Stability against breakup of an exciton on a neutral double donor with hole mass 3 and electron mass 1 in a plane

Five point charges move in a continuous plane, with H = Σ pᵢ²/2mᵢ + Σᵢ<ⱼ qᵢqⱼ/rᵢⱼ and ħ = 1. Particles 1 to 5 have charges +2, +1, −1, −1, −1 and masses ∞, 3, 1, 1, 1. E is the bottom of the spectrum. No exclusion principle is imposed, as if identical particles were bosons or all had different internal states. Labels such as 13 name groups of particles. Is there a bound state, and by how much?

All bounds are rounded outwards (lower ones down, upper ones up), with T and the required −V rounded up. Percentages come from the printed numbers and, except the first trial function's, are rounded down.

By the HVZ theorem the continuum starts at the lowest breakup into two fragments. A trial energy proves binding only against lower bounds on those. A fragment with no attraction counts as 0, and a pair with attraction −g/r and ν = 1/mᵢ + 1/mⱼ has −2g²/ν. Triples are bounded below by a verified local energy (Barta) or by their pairs, and quadruples by a splitting into triples. Upper bounds come from Gaussians or from their own breakups. Rounded outwards:
13, 14, 15: g = 2, ν = 1, energy −8
23, 24, 25: g = 1, ν = 4/3, energy −1.5
123, 124, 125: [−8.0138, −8.0000], not shown to be below its pair 13
134, 135, 145: [−11.9378, −11.8997], at least 48% below its pair 13
234, 235, 245: [−1.6876, −1.6706], at least 11% below its pair 23
1234, 1235, 1245: [−12.6814, −12.0228]
1345: [−13.5191, −12.9360]
2345: [−2.2560, −1.6706]

The breakups, up to symmetry, are:
fragments | their charges | energy
134 + 25 | 0, 0 | [−13.4378, −13.3997]
1345 + 2 | −1, +1 | [−13.5191, −12.9360]
1234 + 5 | +1, −1 | [−12.6814, −12.0228]
234 + 15 | −1, +1 | [−9.6876, −9.6706]
123 + 45 | +2, −2 | [−8.0138, −8.0000]
2345 + 1 | −2, +2 | [−2.2560, −1.6706]
345 + 12 | −3, +3 | 0
The threshold is in [−13.5191, −13.3997]. If the lowest breakup has oppositely charged fragments, their 1/r tail binds them. So it's enough to get below the breakups whose fragments aren't oppositely charged, which lie at or above −13.4378 (134 + 25).

A first trial function is exp(−Σ aᵢⱼrᵢⱼ²), with a₁₃ = a₁₄ = a₁₅ = 2.7, a₂₃ = a₂₄ = a₂₅ = 0.26 and the rest zero. Its kinetic energy is Σaν ≈ (3 × 2.7 × 1 + 3 × 0.26 × 4/3) ≈ 9.14. Each ⟨1/r⟩ is √(2π/Ω), where Ω is the pair's resistance in a network of conductances aᵢⱼ: Ω₁₂ = 1.406, Ω₁₃ = Ω₁₄ = Ω₁₅ = 0.3487, Ω₂₃ = Ω₂₄ = Ω₂₅ = 1.507, Ω₃₄ = Ω₃₅ = Ω₄₅ = 0.6757. The potential energy is 2 × 2.114 − 6 × 4.245 − 3 × 2.042 + 3 × 3.049 ≈ −18.22. The total, about −9.08, is 33% short of −13.5191.

Sums of such Gaussians, symmetrized and with every aᵢⱼ locally optimized as a random search adds terms, under a growing cap on their widths, give in ball arithmetic the upper bounds U. Margins are relative, and rounded down.
Gaussians | U | margin below −13.5191 | below −13.3997 (no proof) | seconds
1 | −11.99 | −11.4% | −10.6% | 0.02
4 | −14.23 | 5.25% | 6.19% | 0.09
12 | −14.91 | 10.2% | 11.2% | 0.5
35 | −15.0437 | 11.2% | 12.2% | 1.6
100 | −15.0680 | 11.4% | 12.4% | 5.7
300 | −15.0711 | 11.4% | 12.4% | 38

U first passes −13.5191 with four Gaussians. The system is bound, by at least 1.55. A separate splitting of H into triples gives E ≥ −18.567, so the binding energy is at most 5.17.

In the last trial state (⟨1/r⟩ is rounded so as to raise the energy, and ⟨r⟩ is uncertified):
pairs | qᵢqⱼ | ⟨1/r⟩ | ⟨r⟩ | ⟨r⟩ of the pair alone
12 | +2 | 2.2714 | 0.578 | –
13, 14, 15 | −2 | 5.8546 | 0.377 | 0.250
23, 24, 25 | −1 | 2.7864 | 0.618 | 0.667
34, 35, 45 | +1 | 2.9341 | 0.576 | –
Its potential energy is thus V ≤ −30.141, and its kinetic energy is found to be T ≤ 2.4187/m₂ + 4.7550/m₃ + 4.7550/m₄ + 4.7550/m₅. For other masses the same state, best dilated, gives E ≤ −V²/(4T). That proves binding if it's below each breakup whose fragments don't have opposite charges, since a 1/r tail binds any that do. For a fragment of three or more, lighter particles keep the lower bound, and ones f times as heavy at worst multiply it by f. For example:
change | T | E ≤ | those breakups ≥ | verdict
m₂ × 0.5 | 15.878 | −14.304 | −13.138 (134 + 25) | bound
m₂ × 0.9 | 15.161 | −14.980 | −13.398 (134 + 25) | bound
m₃ × 0.5 | 19.827 | −11.455 | −13.438 (134 + 25) | undecided
m₃ × 0.9 | 15.600 | −14.558 | −13.438 (134 + 25) | bound
m₃ × 1.1 | 14.639 | −15.514 | −14.632 (134 + 25) | bound
m₃ × 2 | 12.694 | −17.891 | −25.376 (134 + 25) | undecided
m₃, m₄ and m₅ × 1.1 | 13.775 | −16.487 | −14.742 (134 + 25) | bound
m₃, m₄ and m₅ × 2 | 7.9388 | −28.608 | −26.276 (134 + 25) | bound
At the original masses it's enough that −V ≥ 28.549 > √(4 × 15.072 × 13.5191). The repulsions add up to at most 13.35 and can only raise thresholds, so they could all be 11% stronger.